Raising a lower bound with batches of operators: 6 electrons in 5 orbitals of dichlorosilylene with its Cl1–Si and Si–Cl3 bonds stretched to 3.30 Å

Dichlorosilylene (Cl₂Si, SMILES Cl[Si]Cl, with its heavy atoms numbered from the left), with its Cl1–Si and Si–Cl3 bonds stretched from 2.05 to 3.30 Å. It lies in the yz plane. We keep 6 electrons in 5 atom-centred combinations of RHF/cc-pVDZ orbitals, and freeze the other 42. They are 1 = px(Cl1), 2 = p(Cl1), 3 = p(Cl1→Si), 4 = p(Si→Cl1), 5 = px(Si).

Let a_p and b_p remove an up and a down electron from orbital p, and E_pq = a_p†a_q + b_p†b_q. Then H = Σ h_pq E_pq + ½ Σ (pq|rs) (E_pq E_rs − δ_qr E_ps) is defined by these rounded integrals, with h_pq = h_qp and (pq|rs) = (qp|rs) = (rs|pq). Any others are set to zero. That can drop small repulsion integrals, apart from their mean field, which we add to h. With that and the rounding, this H is only a model of the active space. Energies are in millihartree.
h11 = −2580, h22 = −2576, h33 = −2616, h44 = −1260, h55 = −1127, h15 = −9, h23 = 1, h34 = −57
(11|11) = 519, (11|22) = 461, (11|33) = 461, (11|44) = 174, (11|55) = 152, (22|22) = 516, (22|33) = 460, (22|44) = 175, (22|55) = 151, (33|33) = 527, (33|44) = 198, (33|55) = 166, (44|44) = 379, (44|55) = 332, (55|55) = 372
(12|12) = 29, (13|13) = 30, (23|23) = 30, (34|34) = 4, (45|45) = 22
(11|15) = −2, (33|34) = 3, (44|34) = 2, (55|15) = −2, (55|34) = −2
(13|45) = 2

E₀ is the lowest energy of this finite-basis H for N↑ = 3 up and N↓ = 3 down electrons. Write u_p = a_p†a_p and d_p = b_p†b_p for the occupations. ⟨H⟩ is linear in the moments, the expectation values of normal-ordered products, which make up the reduced density matrices (RDMs). As H is real, we can take the state to be real, so that a product and its adjoint have the same moment. We also average every state over exchanging up and down, so that ⟨d1⟩ = ⟨u1⟩ and so on. Minimizing ⟨H⟩ over all values of the moments that meet a chosen set of necessary conditions is a semidefinite program, and gives a lower bound (the variational 2-RDM method, or bootstrap).

The N-representability conditions that we impose are:
- Sum rules: ⟨(N↑ − 3)X⟩ = ⟨(N↓ − 3)X⟩ = 0, where X is 1, a_p†a_q or b_p†b_q.
- Box bounds: a product of occupations has a moment between 0 and 1, and any other moment is within ±0.5.
- ⟨A†A⟩ ≥ 0 for each single operator A that is a product of one or two creators or annihilators.
- The square O†O has ⟨O†O⟩ ≥ 0 for every real combination O of the operators in a chosen basis, so that their moment matrix ⟨A†B⟩ is positive semidefinite. It has a block for each way of changing N↑ and N↓, up to exchanging them: a†a (with b†b and 1), a†b, aa, ba, a†a†, a†b†, a and a†. Complete blocks give the P (pair), Q (hole pair) and G (particle–hole) conditions.

This H is small enough to diagonalize, so we do that first. To make a trial state, we take the main kets of the exact lowest state, and optimize and round their amplitudes. This trial state, which we don't normalize, gives an upper bound. In its kets, pq creates the singlet pair a_p†b_q† + a_q†b_p†, and pp creates a_p†b_p†.
ψ = 50|11 22 34⟩ + 49|11 22 33⟩ + 20|15 22 33⟩ + 10|11 22 44⟩ + 4|15 22 34⟩
Its energy is U ≈ −8751.281. The orbitals hold 1.90, 2.00, 1.37, 0.63 and 0.10 electrons. By the gap we mean U minus the lower bound, and by a gain or loss a rise or fall of the lower bound. We also solve with complete blocks beforehand, and use that bound and E₀ to judge our progress and decide when to stop.

We start from 35 operators, and add 25 by a quick search that, after each solve, takes the candidate with the highest estimated gain per operator. That gives this basis:
Complete blocks: aa, ba
Block a†a: u3, a3†a4, a4†a3, u4, u5, d3, d4, d5
Block a†b: a1†b5, a3†b4
Block a†a†: a1†a4†, a3†a5†, a4†a5†
Block a†b†: a1†b1†, a1†b2†, a1†b3†, a2†b1†, a2†b2†, a2†b3†, a3†b1†, a3†b2†, a3†b3†, a3†b4†, a4†b3†, a4†b4†
The bound is then −8755.32.

For a large molecule, one solve for each operator is too slow, so here we add batches of up to 6. A candidate is an operator or small group that would give its block a negative eigenvalue at the minimizer, and its square is that of the lowest eigenvector. In each round we shortlist up to 80 candidates, by cheap estimates that use ψ. Choices are made before rounding, and ties or very near ties are broken arbitrarily. Gains, losses and computed bounds follow from the rounded gaps, so a very small gain or loss shows as zero. Moments, matrix entries, weights and other diagnostics are each rounded from unrounded values, so they can disagree in the last digits, or show as zero when small. Numbers are computed in floating point unless they are called proved. Proved bounds are rounded outwards, and the windows between them come from the printed numbers. By the minimizer we mean the optimal moments, taken near their analytic centre if they aren't unique.

If a square averages to −v at the minimizer, forcing it up to zero should raise the bound by about kv²/2, where k is its stiffness. A new operator often gains more than that, since it allows other squares too. One extra solve gives the stiffness of every square: 1/k = gᵀ(∇²Φ)⁻¹g, where g is the gradient of that average with respect to the independent moments, and Φ = −μ Σ log det is the interior-point solver's barrier, summed over the blocks and scalar inequalities, at the central path's point with μ = gap/200.

Candidates can overlap, if they push the minimizer the same way. With C_ij = g_iᵀ(∇²Φ)⁻¹g_j, the overlap of two is C_ij/√(C_ii C_jj), and a batch's joint estimate is the maximum of w·v − wᵀCw/2 over weights w ≥ 0. We fill batches in several ways: by violation per operator, by estimate per operator, by whatever adds most to the joint estimate per operator, and by estimate within each of the two most promising blocks, if that gives a full batch that is new. We then solve again for each batch and keep the best. The gains of single candidates and pairs are shown only for comparison, and the pairs are mostly those with the lowest and highest overlaps.

The dual solution is a certificate: it writes ⟨H⟩ as the bound plus nonnegative terms, such as weighted squares. A term's slack is its value in ψ, so the slacks add up to the gap and show where the bound, or ψ, falls short. In a tight certificate, an operator's square can therefore have a large weight only if the operator nearly annihilates ψ. A certificate's split into squares isn't unique, so squares that we quote in different places can come from different splits.

Round 1. The gap is 4.04.
Terms with most slack, taking at most one from each block: the square of a1†a4† − 0.33 a4†a5† + 0.13 a3†a5† with weight 48 has 1.4; the square of b4a4 − 0.56 b5a1 − 0.56 b1a5 − 0.49 b5a5 + … with weight 10 has 1.0.
The off-diagonal moments that lower the minimizer's energy most, relative to ψ, are ⟨a1†a5⟩ = 0.27 (0.16 in ψ; coefficient −36 in ⟨H⟩, counting every term with this moment), ⟨a2†a3⟩ = −0.27 (0.00 in ψ; coefficient 4 in ⟨H⟩) and ⟨d1a1†a5⟩ = 0.25 (0.16 in ψ; coefficient −8 in ⟨H⟩).
The candidates in any of the batches:
add | lowest eigenvector of the enlarged matrix | eigenvalue −v | eigenvector's square in ψ | k | kv²/2 | gain
1 | 0.5 d4 + 0.4 a3†a4 + 0.3 u4 − 0.5 + … | −0.0022 | 0.00037 | 86000 | 0.21 | 0.19
a1†a5 | 0.7 a1†a5 + 0.4 u5 + 0.3 d5 − 0.3 u3 + … | −0.042 | 0.0071 | 330 | 0.29 | 0.43
a5†a1 | 0.6 u5 + 0.4 a3†a4 − 0.4 u3 − 0.07 a5†a1 + … | −0.00079 | 0.0017 | 34000 | 0.01 | 0.02
d1, b2†b3 | 0.7 b2†b3 + 0.5 d1 − 0.2 d3 − 0.2 d4 + … | −0.35 | 0.051 | 10 | 0.61 | 0.81
b5†b1 | 0.6 d5 − 0.5 u3 + 0.4 a3†a4 − 0.07 b5†b1 + … | −0.0011 | 0.0019 | 58000 | 0.04 | 0.11
a1†b1 | 0.8 a3†b4 + 0.6 a1†b1 − 0.1 a1†b5 | −0.088 | 0.026 | 8.5 | 0.03 | 0.04
a2†b1, a3†b1 | 0.9 a2†b1 − 0.5 a3†b1 | −0.15 | 0.085 | 120 | 1.4 | 0.77
a2†b3, a3†b3, a4†b3 | 0.7 a2†b3 − 0.5 a3†b3 − 0.4 a4†b3 + 0.2 a1†b5 + … | −0.31 | 0.017 | 22 | 1.1 | 0.84
a1†a2† | 0.7 a1†a2† + 0.5 a1†a4† − 0.3 a3†a5† − 0.3 a4†a5† | −0.23 | 0.032 | 6.5 | 0.17 | 0.22
a2†a5† | 0.7 a2†a5† − 0.5 a3†a5† − 0.3 a1†a4† − 0.3 a4†a5† | −0.25 | 0.019 | 18 | 0.56 | 0.66
a1†b5† | 0.6 a3†b3† + 0.6 a1†b5† − 0.3 a3†b2† + 0.3 a3†b4† + … | −0.084 | 0.024 | 42 | 0.15 | 0.35
a2†b4† | 0.7 a2†b4† − 0.6 a3†b4† − 0.4 a4†b4† + 0.1 a2†b3† + … | −0.35 | 0.012 | 16 | 1.0 | 0.68
a4†b2† | 0.7 a4†b2† − 0.6 a4†b3† − 0.4 a4†b4† + 0.1 a3†b2† + … | −0.35 | 0.012 | 16 | 1.0 | 0.68
a2†, a3† | 0.9 a2† − 0.5 a3† | −0.15 | 0.085 | 120 | 1.4 | 0.77
Some pairs of them:
one | other | overlap | gain from both
a1†a5 | a5†a1 | −0.76 | 0.91
a1†b1 | a2†b1, a3†b1 | −0.02 | 0.81
a2†b1, a3†b1 | a2†, a3† | 1.00 | 0.77
a2†b4† | a4†b2† | 1.00 | 0.68
The batches:
filled by | candidates | sum of estimates | joint estimate | gain
most violated | a2†b4†; a4†b2†; a2†a5†; a1†a2†; d1, b2†b3 | 3.34 | 1.2 | 1.14
highest estimates | a2†b4†; a4†b2†; a2†b1, a3†b1; a2†, a3† | 4.8 | 1.4 | 0.79
best joint estimate | a2†b4†; a1†a5; a5†a1; 1; b5†b1; a1†b5† | 1.70 | 2.8 | 3.16
block a†b only | a2†b1, a3†b1; a2†b3, a3†b3, a4†b3; a1†b1 | 2.53 | 1.5 | 0.87
We keep the constant, a1†a5, a5†a1, b5†b1, a1†b5† and a2†b4†.

Round 2. The gap is 0.883.
Terms with most slack: the square of b4a4 − 0.64 b3a3 + 0.46 b5a1 + 0.46 b1a5 + … with weight 4.5 has 0.27; the square of u4 + 0.95 u5 + 0.94 d5 + 0.86 a3†a4 + … with weight 98 has 0.16.
The candidates in any of the batches:
add | eigenvector | −v | in ψ | k | kv²/2 | gain
a2†a3 | 0.7 a2†a3 − 0.3 d5 + 0.3 d3 − 0.3 u4 + … | −0.050 | 0.0036 | 9.1 | 0.011 | 0.073
d1 | 0.7 a1†a5 − 0.5 d1 − 0.3 d5 + 0.2 + … | −0.0038 | 0.00053 | 4500 | 0.032 | 0.040
d2 | 0.7 a1†a5 + 0.6 d2 − 0.2 a3†a4 − 0.3 + … | −0.0039 | 0.00037 | 3600 | 0.027 | 0.040
b2†b3 | 0.7 b2†b3 − 0.6 a1†a5 − 0.2 u5 + 0.2 u3 + … | −0.093 | 0.0027 | 3.9 | 0.017 | 0.072
b2†b4 | 0.7 b2†b4 − 0.7 a1†a5 + 0.1 a3†a4 − 0.1 u5 + … | −0.069 | 0.0009 | 18 | 0.043 | 0.034
b4†b3 | 0.5 a3†a4 + 0.5 d5 + 0.5 u5 − 0.07 b4†b3 + … | −0.00073 | 0.00030 | 160000 | 0.043 | 0.154
a2†b1, a4†b5 | 0.8 a2†b1 + 0.6 a4†b5 | −0.050 | 0.015 | 21 | 0.026 | 0.027
a2†b4 | 0.8 a2†b4 − 0.6 a3†b4 − 0.2 a1†b5 | −0.028 | 0.0045 | 26 | 0.010 | 0.067
a2†b5, a3†b5 | 0.7 a2†b5 + 0.7 a3†b5 | −0.032 | 0.0009 | 160 | 0.082 | 0.067
a4†b4 | 0.8 a1†b5 − 0.6 a3†b4 − 0.1 a4†b4 | −0.0018 | 0.00010 | 9300 | 0.015 | 0.013
a1†b4† | 0.8 a3†b1† − 0.6 a1†b4† − 0.3 a2†b1† − 0.07 a1†b3† + … | −0.079 | 0.019 | 1.3 | 0.004 | 0.009
a2†b5† | 0.7 a2†b5† − 0.7 a3†b1† − 0.2 a1†b3† + 0.07 a1†b2† + … | −0.078 | 0.0009 | 2.8 | 0.009 | 0.036
a4†b1† | 0.8 a1†b3† − 0.6 a4†b1† − 0.3 a1†b2† − 0.07 a3†b1† + … | −0.079 | 0.019 | 1.3 | 0.004 | 0.009
a4†b5† | 0.8 a3†b1† + 0.6 a1†b3† − 0.1 a1†b2† − 0.04 a4†b5† + … | −0.00084 | 0.0014 | 65000 | 0.023 | 0.028
a5†b2† | 0.7 a5†b2† − 0.7 a1†b3† − 0.2 a3†b1† + 0.07 a2†b1† + … | −0.078 | 0.0009 | 2.8 | 0.009 | 0.036
a5†b5† | 0.6 a3†b3† − 0.5 a1†b1† + 0.5 a1†b5† + 0.1 a5†b5† + … | −0.0034 | 0.0085 | 2900 | 0.017 | 0.039
Some pairs of them:
one | other | overlap | gain from both
d2 | a1†b4† | 0.00 | 0.050
a2†b4 | a2†b5† | −0.25 | 0.096
a1†b4† | a4†b1† | 1.00 | 0.028
a2†b5† | a5†b2† | 1.00 | 0.038
The batches:
filled by | candidates | sum of estimates | joint estimate | gain
most violated | b2†b3; a1†b4†; a4†b1†; a2†b5†; a5†b2†; b2†b4 | 0.086 | 0.052 | 0.135
highest estimates | b2†b4; b4†b3; a2†b5, a3†b5; d1; d2 | 0.227 | 0.14 | 0.232
best joint estimate | b2†b4; b4†b3; a4†b5†; d1; a4†b4; a5†b5† | 0.173 | 0.18 | 0.278
block a†a only | b2†b4; b4†b3; d1; d2; b2†b3; a2†a3 | 0.173 | 0.12 | 0.240
block a†b only | a2†b5, a3†b5; a4†b4; a2†b1, a4†b5; a2†b4 | 0.133 | 0.10 | 0.111
We keep d1, b2†b4, b4†b3, a4†b4, a4†b5† and a5†b5†. The new certificate has d1 in the square of d1 − 0.75 u4 − 0.64 d4 + 0.6 d5 + …, with weight 12.

Round 3. The gap is 0.605.
Terms with most slack: the square of b3a3 − 0.87 b5a1 − 0.87 b1a5 − 0.64 b4a3 + … with weight 1.7 has 0.22; the square of a3†b1† + 0.71 a1†b3† − 0.2 a1†b2† + 0.16 a2†b1† + … with weight 42 has 0.09; the square of u5 + 0.94 d4 + 0.91 d5 + 0.86 a3†a4 + … with weight 78 has 0.09.
Off the diagonal, the energy is lowered most by ⟨a1†a5⟩ = 0.177 (0.165 in ψ; coefficient −36 in ⟨H⟩), ⟨a1†b5†b4a3⟩ = −0.028 (0.000 in ψ; coefficient 8 in ⟨H⟩) and ⟨a1†b3†b1a3⟩ = −0.0017 (0.0000 in ψ; coefficient 60 in ⟨H⟩).
The candidates in any of the batches:
add | eigenvector | −v | in ψ | k | kv²/2 | gain
a2†a1, b3†b5 | 0.7 a2†a1 + 0.7 b3†b5 | −0.10 | 0.001 | 1.0 | 0.005 | 0.001
b3†b2 | 0.7 a1†a5 + 0.4 u5 − 0.3 d1 − 0.07 b3†b2 + … | −0.0015 | 0.0020 | 1500 | 0.002 | 0.016
a1†b1 | 0.9 a3†b4 − 0.5 a1†b1 + 0.1 a4†b4 + 0.05 a1†b5 | −0.027 | 0.015 | 4.1 | 0.001 | 0.003
a2†b3 | 0.7 a1†b5 − 0.7 a2†b3 + … | −0.10 | <0.001 | 1.0 | 0.005 | 0.002
a2†b4 | 0.7 a2†b4 − 0.7 a1†b5 − 0.06 a3†b4 + … | −0.087 | <0.0001 | 2.1 | 0.008 | 0.016
a3†b3 | 0.7 a1†b5 − 0.5 a3†b3 − 0.4 a4†b4 + 0.09 a3†b4 | −0.036 | 0.0009 | 29 | 0.019 | 0.010
a4†b3 | a1†b5 + 0.2 a4†b4 − 0.2 a4†b3 + 0.08 a3†b4 | −0.0017 | 0.0014 | 3300 | 0.005 | 0.006
a5†b5 | 0.8 a1†b5 − 0.5 a3†b4 − 0.1 a4†b4 + 0.05 a5†b5 | −0.00017 | 0.00020 | 64000 | 0.001 | 0.001
a1†a3† | 0.7 a1†a3† − 0.6 a1†a4† − 0.3 a3†a5† + … | −0.0033 | 0.00027 | 500 | 0.003 | 0.006
a1†b4† | 0.8 a3†b1† + 0.5 a1†b4† + 0.2 a1†b3† − 0.1 a2†b1† + … | −0.035 | 0.013 | 4.3 | 0.003 | 0.011
a2†b5† | 0.7 a2†b5† + 0.7 a1†b3† − 0.2 a3†b1† + 0.1 a1†b2† + … | −0.10 | 0.001 | 1.1 | 0.006 | 0.002
a3†b5† | 0.8 a1†b3† + 0.4 a3†b5† − 0.2 a2†b1† + 0.2 a4†b5† + … | −0.024 | 0.015 | 30 | 0.009 | 0.017
a4†b1† | 0.8 a1†b3† + 0.6 a4†b1† + 0.2 a4†b5† − 0.09 a1†b2† + … | −0.048 | 0.0081 | 3.5 | 0.004 | 0.011
a5†b2† | 0.7 a5†b2† + 0.7 a3†b1† − 0.2 a1†b3† + 0.1 a2†b1† + … | −0.10 | 0.001 | 1.1 | 0.006 | 0.002
a5†b3† | 0.8 a3†b1† + 0.5 a1†b3† − 0.2 a1†b2† + 0.2 a5†b3† + … | −0.010 | 0.0069 | 180 | 0.009 | 0.018
a5†b4† | 0.7 a1†b3† + 0.7 a3†b1† + 0.09 a1†b2† − 0.016 a5†b4† + … | −0.000087 | 0.0012 | 680000 | 0.003 | 0.004
Some pairs of them:
one | other | overlap | gain from both
a2†a1, b3†b5 | a2†b3 | 1.00 | 0.002
a4†b3 | a5†b4† | −0.55 | 0.020
a1†b4† | a2†b5† | −0.13 | 0.013
a2†b5† | a5†b2† | 1.00 | 0.002
The batches:
filled by | candidates | sum of estimates | joint estimate | gain
most violated | a2†b5†; a5†b2†; a2†b3; a2†b4; a2†a1, b3†b5 | 0.030 | 0.008 | 0.021
highest estimates | a3†b3; a5†b3†; a3†b5†; a2†b4; a2†b5†; a5†b2† | 0.057 | 0.025 | 0.087
best joint estimate | a3†b3; a5†b4†; a2†b4; b3†b2; a1†a3†; a5†b5 | 0.036 | 0.053 | 0.052
block a†b only | a3†b3; a2†b4; a2†b3; a4†b3; a1†b1; a5†b5 | 0.039 | 0.026 | 0.029
block a†b† only | a5†b3†; a3†b5†; a2†b5†; a5†b2†; a4†b1†; a1†b4† | 0.037 | 0.014 | 0.097
We keep a1†b4†, a2†b5†, a3†b5†, a4†b1†, a5†b2† and a5†b3†. To see why a3†b1† and a3†b5† go together, note that a3†b1†|15 22 34⟩ = −a3†b5†|11 22 34⟩. These kets have amplitudes 4 and 50 in ψ, so they cancel in a3†b1† + 0.08 a3†b5†. Its square averages to 0.000089 in ψ, against 0.0019 for a3†b1† alone. The new certificate has a3†b5† in the square of a3†b1† + 0.1 a1†b3† + 0.09 a4†b1† + 0.05 a3†b5† + …, with weight 290, and its cross terms with a3†b5† supply −30 of the coefficient −36 of ⟨a1†a5⟩ in ⟨H⟩.

With 18 operators added, the bound is −8751.789 and the gap is 0.508. We stop here, because little is left to gain in this way.

To judge what completing one block would gain, we can add up kv²/2 over the negative eigenvectors that it would have at the last minimizer:
block | lowest eigenvalue | Σ kv²/2 | gain
a†a | −0.065 | 0.39 | 0.284
a†b | −0.050 | 1.4 | 0.263
a†a† | −0.049 | 0.003 | 0.004
a†b† | −0.064 | 0.001 | 0.001
Completing every block, which gives all of P, Q and G, would leave a gap of 0.222. Adding the T1 and T2 conditions as well, ⟨O†O + OO†⟩ ≥ 0 for every cubic O, would leave 0.194.

The sum-of-squares certificate for the conditions that we chose, rounded to rational numbers and verified in exact arithmetic, proves E₀ ≥ −8751.789. These are some of its main squares:
weight | operator | slack
416 | a5a4 − 0.17 a5a3 + 0.03 a4a1 + … | 0.01
196 | a3†b3† + 0.12 a4†b3† + 0.12 a3†b4† + 0.04 a4†b4† + … | 0.01
102 | a3†a4 + 0.87 d5 + 0.86 u5 + 0.84 d4 + … | 0.06
92 | b4a4 − 0.13 b4a3 − 0.13 b3a4 + 0.05 b3a3 + … | 0.01
61 | a1†a5 + 0.48 u5 + 0.4 d5 + 0.4 d4 + … | 0.04
4.4 | u4 + 0.99 u3 − 0.92 d1 − 0.91 d5 + … | 0.0001
Note that a5a4|15 22 34⟩ = a5a3|15 22 33⟩. These kets have amplitudes 4 and 20 in ψ, so they cancel in a5a4 − 0.2 a5a3. Its square averages to 0.000077 in ψ, against 0.0019 for a5a4 alone.
Note that a3†b3†|11 22 44⟩ = −a4†b3†|11 22 34⟩. These kets have amplitudes 10 and 50 in ψ, so they cancel in a3†b3† + 0.2 a4†b3†. Its square averages to 0.00015 in ψ, against 0.012 for a3†b3† alone.
Note that b4a4|11 22 44⟩ = b3a4|11 22 34⟩. These kets have amplitudes 10 and 50 in ψ, so they cancel in b4a4 − 0.2 b3a4. Its square averages to 0.00015 in ψ, against 0.012 for b4a4 alone.

With the trial state, we have proved −8751.789 ≤ E₀ ≤ −8751.280, a window of 0.509. Our earlier diagonalization gave E₀ ≈ −8751.474, so the lower bound is off by 0.315 and the upper by 0.194.